Lehmann's bounds on three ¹T₂ levels of He₅⁸⁺ (centred tetrahedron, R = 1.25 bohr)

Two electrons move in the continuum around fixed nuclei: He(2), He(3), He(4) and He(5) form a regular tetrahedron, at a distance R from He(1) at its centre, where R = 1.25. In atomic units Ĥ = h₁ + h₂ + 1/r₁₂, with h = −∇²/2 − 2/r_He(1) − 2/r_He(2) − 2/r_He(3) − 2/r_He(4) − 2/r_He(5). Energies omit the nuclear repulsion, 4·4/1.25 + 6·4/2.0412 ≈ 24.558. The point group is Td, with He(1) at (0, 0, 0) and He(2) at (0.72, 0.72, 0.72) and the others placed by symmetry. In the sector ¹T₂ (transforming like z), the levels are E₀ ≤ E₁ ≤ …, with each multiplet counted once. Enclose the lowest few together.

Energy bounds are rounded outwards (lower ones and ρ down, upper ones up), and certified gaps are rounded up. Heights above E₀ and their percentages come from the printed bounds.

The states of h below −2.37 are counted by the eigenvalues above 1 of its Birman–Schwinger kernel. Expanding that in 1925 Sturmians, with a bound on the rest, shows that eigenvalue number 27 is at most 0.965, so there are only 26: 4×a₁ + 5×t₂ + 2×e + t₁. Gaussian orbitals |i⟩ approximate those, and 2×t₂ + a₁ + e more allow for correlation. Bounds on their residuals prove h ≥ Σ eᵢ|i⟩⟨i| − 2.37(1 − P), where P projects on all 35. These are the main ones used below, with their radius about the centre of charge, their mean inverse distance from each kind of centre (which shows where they sit) and their e:

orbital | √⟨r²⟩ | ⟨1/r_He(1)⟩ | ⟨1/r_He(2)⟩ | e
1a₁ | 0.802 | 2.04 | 0.83 | −8.417
1t₂ | 1.29 | 0.91 | 0.93 | −6.461
2a₁ | 1.39 | 1.39 | 0.86 | −5.559
2t₂ | 1.48 | 0.82 | 0.71 | −4.532
3t₂ | 2.2 | 0.65 | 0.53 | −3.423
4t₂ | 2.2 | 0.53 | 0.51 | −2.882
5t₂ | 2.7 | 0.48 | 0.45 | −2.612

Without repulsion a configuration has its bare energy, the sum of its e. A state with an electron outside P is only known to lie above −8.417 − 2.37 = −10.787, a ceiling on every bound from these orbitals. Bazley's projection restores part of the repulsion: by Cauchy–Schwarz, 1/r₁₂ is at least the operator that is (Q r₁₂ Q)⁻¹ on a set Q of configurations and 0 elsewhere, so that replacement lowers every level.

Alone in Q, a configuration is lifted by 1/⟨r₁₂⟩, which is less than its true ⟨1/r₁₂⟩, while the others stay at their bare energies. The lowest few are:

sector | configuration | bare | ⟨r₁₂⟩ | bare + 1/⟨r₁₂⟩ | ⟨1/r₁₂⟩
¹T₂ | 1a₁ 1t₂ | −8.417 − 6.461 = −14.878 | 1.286 | −14.10 | 0.987
¹T₂ | 1a₁ 2t₂ | −8.417 − 4.532 = −12.949 | 1.544 | −12.30 | 0.827
¹T₂ | (1t₂)² | −6.461 − 6.461 = −12.922 | 1.512 | −12.26 | 0.958
¹T₂ | 1t₂ 2a₁ | −6.461 − 5.559 = −12.020 | 1.558 | −11.38 | 0.884
¹T₂ | 1a₁ 3t₂ | −8.417 − 3.423 = −11.840 | 2.164 | −11.38 | 0.637
¹T₂ | 1a₁ 4t₂ | −8.417 − 2.882 = −11.299 | 2.209 | −10.85 | 0.531
¹T₂ | 1a₁ 5t₂ | −8.417 − 2.612 = −11.029 | 2.675 | −10.66 | 0.475

That projection supplies a ρ ≤ Eₙ. Take the lowest n Ritz functions ψ of K correlated Gaussians, with upper bounds λ and residuals r = (Ĥ − λ)ψ. If their matrix of (Ĥ − x)(Ĥ − ρ) has k negative eigenvalues, then at least k levels lie between x and ρ, so Eₙ₋ₖ > x. That is Lehmann's bound. Even with half its kinetic energy, h is certified to stay above −11.3. So with T the electrons' kinetic energy and any s > 0, Ĥ + c ≥ (T + s)/2 for c = 22.6 + s/2. Dividing the product by Ĥ + c gives a weighted bound, in which (ρ + c)μ takes the place of ‖r‖² when x is near λ, for a certified μ ≥ 2⟨r|(T + s)⁻¹|r⟩. For comparison, "one by one" estimates the gap from applying that to single functions from the top down, each taking as its ρ the better of the result for the level above and Bazley's bound on it.

¹T₂ has 5·7 (a₁⊗t₂) + 7·8/2 (t₂⊗t₂) + 7·3 (t₂⊗e) + 7·1 (t₂⊗t₁) + 3·1 (e⊗t₁) + 1·2/2 (t₁⊗t₁) = 95 configurations. With Q made from the lowest orbitals:

orbitals | size of Q | E₀ ≥ | E₁ ≥ | E₂ ≥ | E₃ ≥
4 | 2 | −14.078 | −12.949 | −12.216 | −12.020
5 | 3 | −14.078 | −12.949 | −12.207 | −11.840
8 | 7 | −14.067 | −12.320 | −12.135 | −11.840
11 | 11 | −14.061 | −12.316 | −12.122 | −11.840
18 | 26 | −14.035 | −12.304 | −12.108 | −11.358
26 | 53 | −14.030 | −12.290 | −12.094 | −11.350
30 | 72 | −14.011 | −12.283 | −12.088 | −11.324
35 | 95 | −14.005 | −12.273 | −12.074 | −11.318

Take n = 3, ρ = −11.318, s = 5 and c = 25.1. In brackets is each Ritz value's gap to its weighted lower bound, with both rounded outwards:

K | λ₀ | λ₁ | λ₂ | seconds
6 | −13.821 (5.206) | −11.953 (3.859) | −11.712 (3.317) | 0.4
12 | −13.911 (0.991) | −12.139 (2.231) | −11.906 (2.148) | 1.0
24 | −13.948 (0.184) | −12.217 (0.666) | −11.997 (0.696) | 3.2
48 | −13.963 (0.048) | −12.236 (0.164) | −12.014 (0.220) | 12
96 | −13.9666 (0.0100) | −12.241 (0.038) | −12.018 (0.055) | 45
192 | −13.9673 (0.0015) | −12.2428 (0.0059) | −12.0200 (0.0074) | 180

At K = 192, the certified gaps compare with the estimates from the matrix's diagonal alone:

level | ‖r‖²/(ρ − λ) | unweighted gap | μ(ρ + c)/(ρ − λ) | weighted gap | one by one
E₀ | 0.691/2.6493 ≈ 0.26 | 0.27 | 0.000262·13.782/2.6493 ≈ 0.0014 | 0.0015 | 0.0020
E₁ | 0.546/0.9248 ≈ 0.59 | 0.77 | 0.000391·13.782/0.9248 ≈ 0.0058 | 0.0059 | 0.024
E₂ | 0.682/0.7020 ≈ 0.97 | 0.80 | 0.000372·13.782/0.7020 ≈ 0.0073 | 0.0074 | 0.0073

level | leading configurations (uncertified) | best enclosure | height above E₀
E₀ | 1a₁ 1t₂ 97% | [−13.9688, −13.9673] | —
E₁ | 1a₁ 2t₂ 70%, (1t₂)² 25% | [−12.2487, −12.2428] | [1.7186, 1.7260] (±0.21%)
E₂ | (1t₂)² 63%, 1a₁ 2t₂ 25% | [−12.0274, −12.0200] | [1.9399, 1.9488] (±0.23%)